Weighted cluster bounds for the t–J model on the body-centred cubic lattice at n = 5/6

Spin-½ electrons move on an infinite three-dimensional lattice, and the operators c are projected so that no site is doubly occupied. The bond vectors, in the lattice basis, are (1,0,0), (0,1,0), (0,0,1), (1,1,1). Each site has eight bonds.

  H = Σ_bonds [−t T_ij + J(S_i·S_j − (1/4) n_i n_j)],

with T_ij = Σ_σ (c†_iσ c_jσ + h.c.), n_i = n_i↑ + n_i↓ and S_i the spin at i. Here t = 1 and J = 1. There are n = 5/6 electrons per site, and e is the ground-state energy per site. How well do clusters of 2 to 10 sites bound e from below?

Bounds are rounded outwards (lower ones down, upper ones up), and a tiny safety margin can shift even round values. Unless stated otherwise, gaps and percentages come from the printed numbers.

Single bonds. First write H as a sum of two-site operators h.
  4 per cell: h = −T_12 + S_1·S_2 − 0.25 n_1 n_2. With N = 0 to 2 electrons the lowest levels are 0, −1 and −1.
A bond holds N = 5/3 on average, and the cheapest mixture has N = 1 and 2, with weights 1/3 and 2/3, so e ≥ 4 × [1/3 × (−1) + 2/3 × (−1)] = −4.0000.

Upper bounds come from trial states. Uncorrelated sites, filled at random, have energy −25/36. A Fermi sea with one fixed spin direction on each site (a net spin of 0.11 per site) gives e ≤ −1.4701. Separate rods holding 7/12 of the bonds, in matrix-product states of bond dimension 120, give e ≤ −1.5474. Large domains of trial states with densities 1/2 and 1 give e ≤ −1.5930. A gap is the distance from a lower bound to −1.5930, relative to the energy −25/36 + 1.5930 ≈ 0.8986 gained over the uncorrelated sites.

Anderson's clusters. Averaging a ground state over the lattice's symmetries keeps its energy and gives equivalent terms equal means. So if a cluster operator h has the same total coefficient, for each type of term, as one cell of H − μ Σ n_i, then e − (5/6)μ = ⟨h⟩, which is at least the lowest level λ of h over all sectors of particle number and Sᶻ. Each bound has its own best μ, and a cluster's means refer to a mixture of the lowest states of h with the right density. The table gives the lower bound on e when each total is shared equally, and when the shares are optimized. Sites are named by position, so 100 is the site at (1,0,0).
row | sites | shape | bonds | largest sector | equal weights | optimized | gap | seconds
(a) | 000 001 011 | path | 2 | 6 | −3.5001 | −3.5001 | 212% | <0.1
(b) | 000 001 011 111 | 4-ring | 4 | 12 | −3.1241 | −3.1241 | 170% | <0.1
(c) | 000 001 010 111 | star | 3 | 12 | −3.0377 | −3.0235 | 159% | <0.1
(d) | 000 001 010 011 111 | three 4-rings | 6 | 30 | −2.7431 | −2.7210 | 126% | <0.1
(e) | 000 001 011 101 112 | star | 4 | 30 | −2.8217 | −2.7501 | 129% | <0.1
(f) | 000 001 011 101 111 112 | six 4-rings | 8 | 90 | −2.5268 | −2.5194 | 103% | <0.1
(g) | 000 011 101 110 111 222 | star | 5 | 90 | −2.6095 | −2.5334 | 105% | 0.1
(h) | 000 001 010 011 101 111 112 | eight 4-rings | 10 | 210 | −2.6010 | −2.4896 | 99.8% | 0.3
(i) | 000 011 101 111 121 211 222 | star | 6 | 210 | −2.4322 | −2.3889 | 89% | 0.2
(j) | 000 001 010 011 100 101 110 111 | twelve 4-rings | 13 | 560 | −2.5106 | −2.4700 | 98% | 0.4
(k) | 000 011 101 110 111 112 121 211 | star | 7 | 560 | −2.2858 | −2.2858 | 77% | 1
(l) | 000 001 002 011 012 101 102 111 112 | 15 4-rings | 15 | 1680 | −2.4717 | −2.3782 | 87% | 2
(m) | 000 011 101 110 111 112 121 211 222 | star | 8 | 1680 | −2.2259 | −2.2084 | 68% | 2
(n) | 000 001 002 011 012 101 102 111 112 113 | 18 4-rings | 17 | 4200 | −2.4403 | −2.3556 | 85% | 4
(o) | 000 001 011 101 110 111 112 121 211 222 | six 4-rings, four dangling sites | 12 | 4200 | −2.3132 | −2.2084 | 68% | 10
With equal weights (h), (j), (l), (n) and (o) each lose to some smaller cluster. Optimized, (m) with 9 sites beats every equal-weight row. At equal size, optimized (c) beats (b), (i) beats (h), (k) beats (j), (m) beats (l) and (o) beats (n) despite having fewer bonds.

Number the sites as listed, from 1. Row (c) has bonds 12 13 14. Its optimized weights, at μ = 2.14, round to
  h = −4(T_12 + T_13 + T_14)/3 + 4(S_1·S_2 + S_1·S_3 + S_1·S_4)/3 − (n_1 n_2 + n_1 n_3 + n_1 n_4)/3 − 1.06 n_1 − 1.08(n_2 + n_3 + n_4)/3.
With 0, 1, 2, … electrons the lowest levels are about 0.00, −3.05, −4.59, −4.807, −4.807. The proved minimum gives e ≥ −4.8069 + 2.14 × 5/6 ≥ −3.0236. A separate certificate, not shown, has less rounded coefficients, and its own minimum over all particle numbers gives −3.0235.

Row (d) has bonds 12 13 15 24 34 45. Its optimized weights, at μ = 0.33, round to
  h = −4(T_12 + T_13 + T_15 + T_24 + T_34 + T_45)/6 + 4(S_1·S_2 + S_1·S_3 + S_1·S_5 + S_2·S_4 + S_3·S_4 + S_4·S_5)/6 − (n_1 n_2 + n_1 n_3 + n_1 n_5 + n_2 n_4 + n_3 n_4 + n_4 n_5)/6 + 0.42(n_1 + n_4)/2 − 0.75(n_2 + n_3 + n_5)/3.
The levels are about 0.00, −1.67, −2.950, −2.995, −2.996, −2.997. The proved minimum gives e ≥ −2.9967 + 0.33 × 5/6 = −2.7217. A separate certificate with less rounded coefficients gives −2.7210.

Row (f) has bonds 12 15 23 24 26 35 45 56. Its optimized weights, at μ = 0, round to
  h = −4(T_12 + T_15 + T_23 + T_24 + T_26 + T_35 + T_45 + T_56)/8 + 4(S_1·S_2 + S_1·S_5 + S_2·S_3 + S_2·S_4 + S_2·S_6 + S_3·S_5 + S_4·S_5 + S_5·S_6)/8 − (n_1 n_2 + n_1 n_5 + n_2 n_3 + n_2 n_4 + n_2 n_6 + n_3 n_5 + n_4 n_5 + n_5 n_6)/8 − 0.34(n_1 + n_3 + n_4 + n_6)/4 + 0.34(n_2 + n_5)/2.
The levels are about 0.00, −1.38, −2.45, −2.45, −2.473, −2.519, −2.500. The proved minimum gives e ≥ −2.5194.

Row (m) has bonds 15 25 35 45 56 57 58 59. In its certificate, at μ = −0.25, h is the sum over rows of the coefficient times the average of the operators.
operators | equal share | mean at equal shares (uncertified) | optimized coefficient, rounded
T_ij, total −4:
  T_15 | 1/8 | 0.10 | −0.5
  T_25, T_35, T_45, T_56, T_57, T_58, T_59 | 7/8 | 0.10 | −3.5
S_i·S_j, total 4:
  S_1·S_5 | 1/8 | −0.26 | 0.5
  S_2·S_5, S_3·S_5, S_4·S_5, S_5·S_6, S_5·S_7, S_5·S_8, S_5·S_9 | 7/8 | −0.26 | 3.5
n_i n_j, total −1:
  n_1 n_5 | 1/8 | 0.80 | −0.125
  n_2 n_5, n_3 n_5, n_4 n_5, n_5 n_6, n_5 n_7, n_5 n_8, n_5 n_9 | 7/8 | 0.80 | −0.875
n_i, total 0.25:
  n_1 | 1/9 | 0.82 | 0
  n_2, n_3, n_4, n_6, n_7, n_8, n_9 | 7/9 | 0.82 | 0
  n_5 | 1/9 | 0.91 | 0.25
The levels are about 0.00, −1.29, −2.000, −2.000, −2.000, −2.000, −2.000, −2.000, −2.000, −2.000. The proved minimum gives e ≥ −2.0001 − 0.25 × 5/6 ≥ −2.2085. Keeping more decimals of the minimum gives −2.2084. Equal weights let ⟨n_5⟩ exceed ⟨n_2⟩ by 0.09, and the optimum brings both to about 0.83.

Reweighting (m) gains 0.0175, or 2.8% of its gap at equal weights. By the unrounded bounds of separate runs, reweighting only n_i gives over 99% of that gain, only T_ij gives under 1%, only S_i·S_j gives under 1% and only n_i n_j gives under 1%. Reweighting all but n_i gives under 1%, all but T_ij gives over 99%, all but S_i·S_j gives over 99% and all but n_i n_j gives over 99%.

The gap 0.6154 of (m) splits among the terms of H by the difference of their uncertified means:
term | coefficient per site | mean in the bound | in the best trial state | part of the gap
T_ij | −4 | 0.1667 | 0.0754 | 0.365
S_i·S_j | 4 | −0.2058 | −0.1368 | 0.276
n_i n_j | −1 | 0.7186 | 0.7444 | −0.026

Result: −2.2084 ≤ e ≤ −1.5930, a gap of 68%. The lower bound comes from row (m), as worked above. The best single-domain mean-field energy found, −1.4701, is too high by 0.1229 to 0.7383.